Order of two Bloch levels at Γ in a hexagonal lattice with space group P6̄c2

A particle in the infinite continuum has H = −∇² + V, with

V = 0.5 C₁ + 0.5 C₂ + 0.6 C₃
C₁ = sin x − sin y − sin(x − y)
C₂ = [cos x + cos y + cos(x − y)] cos 2z
C₃ = [sin(2x − y) − sin(x − 2y) − sin(x + y)] sin z

The coordinates are the phases bᵢ·r of the cell's reciprocal basis, so ∇² = ∂x² + ∂x∂y + ∂y² + 0.25∂z², with energies in units of ħ²b₁²/2m. Reciprocal vectors G = (h, j, l) have integer entries, and |G|² = h² + hj + j² + 0.25l².

At Bloch vector k = (0, 0, 0), sector A is odd under (x, y, z) → (−x + y, y, z + π) and (x, x − y, −z). Sector B is even under (−x + y, y, −z), and odd under (−y, −x, z + π). Bound their lowest levels, E_A and E_B, and Δ = E_B − E_A.

Bounds are rounded outwards (lower ones down, upper ones up), and each term in a sum's upper bound is rounded up. Percentages and bounds on Δ come from the printed numbers.

Term by term V ≥ −(0.5×3 + 0.5×3 + 0.6×3) = −4.8, and subdividing the cell proves V ≥ v = −2.05.

Sector A has symmetrized waves of kinetic energy 0.25, 1.25, 1.25, …, of which six are needed.

function | kinetic energy t | mean square
f₁ = sin z | 0.25 | 1/2
f₂ = [sin x − sin y − sin(x − y)] sin z | 1.25 | 3/4
f₃ = [cos x + cos y + cos(x − y)] sin z | 1.25 | 3/4
f₄ = sin(2x − y) − sin(x − 2y) − sin(x + y) | 3 | 3/2
f₅ = [cos x + cos y + cos(x − y)] sin 3z | 3.25 | 3/4
f₆ = [sin(2x − y) − sin(x − 2y) − sin(x + y)] cos 2z | 4 | 3/4

C₁f₁ = f₂
C₂f₁ = −(1/2) f₃ + (1/2) f₅
C₃f₁ = (1/2) f₄ − (1/2) f₆
Vf₁ = 0.5 f₂ − 0.25 f₃ + 0.3 f₄ + 0.25 f₅ − 0.3 f₆

So f₁ has energy θ = 0.25, and squared couplings (after normalization) w₂ = 0.5²×(3/2) = 0.375, w₃ = 0.25²×(3/2) = 0.09375, w₄ = 0.3²×3 = 0.27, w₅ = 0.25²×(3/2) = 0.09375 and w₆ = 0.3²×(3/2) = 0.135. W = V − v is nonnegative with mean 2.05 in f₁, so Cauchy–Schwarz gives W ≥ |Wf₁⟩⟨Wf₁|/⟨f₁, Wf₁⟩ (Aronszajn). This rank-one term lifts the lowest level of −∇² + v from −1.8 to at least E, for any E between that and the next level, −0.8, at which Σ w/(t + v − E) ≤ 2.05²/(E + 1.8) − 2.05. At E = −0.97 the left side is 0.46875/0.17 + 0.27/1.92 + 0.09375/2.17 + 0.135/2.92 ≤ 2.758 + 0.141 + 0.044 + 0.047 = 2.990 and the right is at least 3.013, so E_A ≥ −0.97. V averages 0.25 in f₂, so f₁ + u f₂ has energy (0.25 + 1.5 u + 2.25 u²)/(1 + 1.5 u²), and u = −0.33 gives E_A ≤ 0.01.

Sector B starts at t = 0.25, 1.25, 1.25, …, of which five are needed.

function | t | mean square
g₁ = cos z | 0.25 | 1/2
g₂ = [cos x + cos y + cos(x − y)] cos z | 1.25 | 3/4
g₃ = [sin x − sin y − sin(x − y)] cos z | 1.25 | 3/4
g₄ = [cos x + cos y + cos(x − y)] cos 3z | 3.25 | 3/4
g₅ = [sin(2x − y) − sin(x − 2y) − sin(x + y)] sin 2z | 4 | 3/4

C₁g₁ = g₃
C₂g₁ = (1/2) g₂ + (1/2) g₄
C₃g₁ = (1/2) g₅
Vg₁ = 0.25 g₂ + 0.5 g₃ + 0.25 g₄ + 0.3 g₅

Here θ = 0.25, and w₂ = 0.25²×(3/2) = 0.09375, w₃ = 0.5²×(3/2) = 0.375, w₄ = 0.25²×(3/2) = 0.09375 and w₅ = 0.3²×(3/2) = 0.135. Now W has mean 2.05, and E = −0.97 lies between −1.8 and −0.8. The sum is 0.46875/0.17 + 0.09375/2.17 + 0.135/2.92 ≤ 2.758 + 0.044 + 0.047 = 2.849, against 2.05²/0.83 − 2.05 ≥ 3.013, so E_B ≥ −0.97. V averages −0.25 in g₃, so g₁ + u g₃ has energy (0.25 + 1.5 u + 1.5 u²)/(1 + 1.5 u²), and u = −0.46 gives E_B ≤ −0.09.

So far −0.98 ≤ Δ ≤ 0.88, which leaves the order open. Now let P project on a sector's n functions of least kinetic energy, listed above or not. Ritz's upper bound ignores the rest. Schur's lower bound keeps the couplings to them, but lowers V to −2.05 among them. Aronszajn's lowers W = V + 2.05 ≥ 0 to WP(PWP)⁻¹PW, and also bounds the second level, which Temple's inequality needs.

sector | n | Ritz (upper) | Schur | Aronszajn | Temple | (upper − best lower)/splitting | time
A | 1 | 0.25 | −1.19 | −0.97 | no bound | 718% | 4 ms
A | 3 | −0.01 | −0.36 | −0.30 | −4.26 | 171% | 4 ms
A | 8 | −0.128 | −0.193 | −0.186 | −0.377 | 34% | 3 ms
A | 18 | −0.1608 | −0.1655 | −0.1653 | −0.2030 | 2.6% | 4 ms
A | 42 | −0.164249 | −0.164305 | −0.164304 | −0.165279 | 0.032% | 6 ms
A | 95 | −0.16429717 | −0.16429736 | −0.16429736 | −0.16430316 | 0.00011% | 17 ms
B | 1 | 0.25 | −1.16 | −0.97 | no bound | 718% | 4 ms
B | 3 | −0.24 | −0.42 | −0.39 | −0.95 | 88% | 4 ms
B | 7 | −0.302 | −0.356 | −0.352 | −0.425 | 29% | 4 ms
B | 19 | −0.3321 | −0.3349 | −0.3348 | −0.3461 | 1.6% | 5 ms
B | 42 | −0.334264 | −0.334289 | −0.334289 | −0.334513 | 0.015% | 6 ms
B | 94 | −0.33428523 | −0.33428526 | −0.33428527 | −0.33428566 | 1.8×10⁻⁵% | 18 ms

Hence −0.16998809 ≤ Δ ≤ −0.16998787, and B is lower. Among all the levels at this k (uncertified), E_A is band 3 and E_B is band 2.

First-order perturbation theory gives Δ = 0, missing the splitting. Second order gives 0.25 − 0.46875/1 − 0.27/2.75 − 0.09375/3 − 0.135/3.75 ≈ −0.384 for A, which is provably too low, by about 129% of |Δ|. For B it gives 0.25 − 0.46875/1 − 0.09375/3 − 0.135/3.75 ≈ −0.286, which is provably too high, by about 28% of |Δ|.

Against E_B ≈ −0.3343, at n = 7 the Ritz value, −0.3026, is 0.0317 too high and the Schur bound, −0.3554, is 0.0211 too low. The omitted part of the state has mean kinetic energy 4.5 and mean potential −0.4 (uncertified), where the bound assumes −2.05. Giving every omitted function the least of their kinetic energies, 4, makes the Schur bound −0.3650, which multiplies its error by 1.5. Using the floor −4.8 instead makes the Schur bound −0.9929, which multiplies its error by 31.